Spectral gap of a quantum graph with twelve vertices and 19 wires

The wires are AB, AH, AK, BC, BD, BE, CH, CJ, DG, DI, EF, EH, FH, FL, GI, GJ, HK, IK, JK of length 1. The Hamiltonian is −d²/dx², with ψ continuous and outgoing slopes that add up to zero at each vertex, so λ₁ = 0. Bound the gap λ₂. How far does it fall when a wire is cut at its midpoint?

Bounds are rounded outwards (lower ones down, upper ones up). Percentages and ratios come from the printed bounds.

Cutting FL disconnects the graph, so rearrangement compares it only with an interval of the same length 19 (Nicaise): λ₂ ≥ π²/361 ≥ 0.0273.

From above, take ψ linear on each wire, with A = 1, B = 0, C = 0, D = −6, E = 6, F = 9, G = −7, H = 4, I = −6, J = −4, K = −2, L = 12.

wire | ℓ | ∫ψ′² | ∫ψ | ∫ψ²
AB | 1 | 1 | 1/2 | 1/3
AH | 1 | 9 | 5/2 | 7
AK | 1 | 9 | −1/2 | 1
BC | 1 | 0 | 0 | 0
BD | 1 | 36 | −3 | 12
BE | 1 | 36 | 3 | 12
CH | 1 | 16 | 2 | 16/3
CJ | 1 | 16 | −2 | 16/3
DG | 1 | 1 | −13/2 | 127/3
DI | 1 | 0 | −6 | 36
EF | 1 | 9 | 15/2 | 57
EH | 1 | 4 | 5 | 76/3
FH | 1 | 25 | 13/2 | 133/3
FL | 1 | 9 | 21/2 | 111
GI | 1 | 1 | −13/2 | 127/3
GJ | 1 | 9 | −11/2 | 31
HK | 1 | 36 | 1 | 4
IK | 1 | 16 | −4 | 52/3
JK | 1 | 4 | −3 | 28/3
all | 19 | 237 | 3/2 | 463

With its mean removed, λ₂ ≤ 237/(463 − (3/2)²/19) = 18012/35179 ≤ 0.5121.

On all such functions, ∫ψ′² − 0.48∫ψ² has the diagonal (2.52, 3.36, 2.52, 2.52, 2.52, 2.52, 2.52, 4.2, 2.52, 2.52, 3.36, 0.84) and the off-diagonals −1.08 for ℓ = 1. Of its pivots 2.52, 2.90, 2.12, 2.04, 1.93, 1.92, 1.90, −0.663, 2.16, 3.58, 6.26, 0.077, one is negative, so these functions' gap exceeds 0.48. The rest of a general ψ vanishes at the vertices, adds its energy without a cross term, and costs at least π². By Cauchy–Schwarz, 1/λ₂ ≤ 1/0.48 + 1/π², so λ₂ ≥ 0.4577. Dividing the wires into equal elements, the same two arguments give:

length | nodes | lower | upper | width/upper | time
1 | 12 | 0.482 | 0.507 | 4.9% | 1 ms
1/2 | 31 | 0.4856 | 0.4917 | 1.2% | 2 ms
1/4 | 69 | 0.4864 | 0.4880 | 0.33% | 3 ms
1/8 | 145 | 0.48667 | 0.48705 | 0.078% | 10 ms

On a wire of length ℓ, a solution of energy k² is fixed by its end values, which allows an exact count. The number of levels below k² is Σ⌊kℓ/π⌋ plus the number of negative Gaussian pivots of the vertex matrix with diagonal Σ cot kℓ and off-diagonals −1/sin kℓ.

Here every kℓ is below π, so only the pivots count.

k | pivots, A to L | count
0.69766 | 3.58, 4.09, 2.99, 2.87, 2.69, 2.68, 2.66, −1.51, 2.38, 4.47, 8.32, 3.9×10⁻⁵ | 1
0.69767 | 3.58, 4.09, 2.99, 2.87, 2.69, 2.68, 2.66, −1.51, 2.38, 4.47, 8.32, −2.9×10⁻⁵ | 2

The count alone gives 0.486729 ≤ λ₂ ≤ 0.486744, and its lower bound is 18 times the first one.

A cut only removes a constraint, so it cannot raise λ₂. The same count is repeated for each wire that lies on a loop.

cut | trial ψ at its vertices | new λ₂ ≥ | new λ₂ ≤ | change of midpoint
BD | 0, −6 | 0.30262 | 0.30263 | −38%
BE | 0, 6 | 0.34484 | 0.34485 | −29%
HK | 4, −2 | 0.37268 | 0.37269 | −23%
FH | 9, 4 | 0.30939 | 0.30940 | −36%
CH | 0, 4 | 0.41490 | 0.41491 | −15%
CJ | 0, −4 | 0.39231 | 0.39232 | −19%
IK | −6, −2 | 0.36180 | 0.36181 | −26%
AH | 1, 4 | 0.44681 | 0.44682 | −8.2%
AK | 1, −2 | 0.44382 | 0.44383 | −8.8%
EF | 6, 9 | 0.38707 | 0.38708 | −20%
GJ | −7, −4 | 0.40226 | 0.40227 | −17%
EH | 6, 4 | 0.46255 | 0.46256 | −5.0%
JK | −4, −2 | 0.45917 | 0.45918 | −5.7%
AB | 1, 0 | 0.48409 | 0.48411 | −0.54%
DG | −6, −7 | 0.47578 | 0.47579 | −2.2%
GI | −7, −6 | 0.48436 | 0.48438 | −0.49%
BC | 0, 0 | 0.48613 | 0.48614 | −0.12%
DI | −6, −6 | 0.48378 | 0.48380 | −0.61%

Among these, the largest fall is 38%, for BD.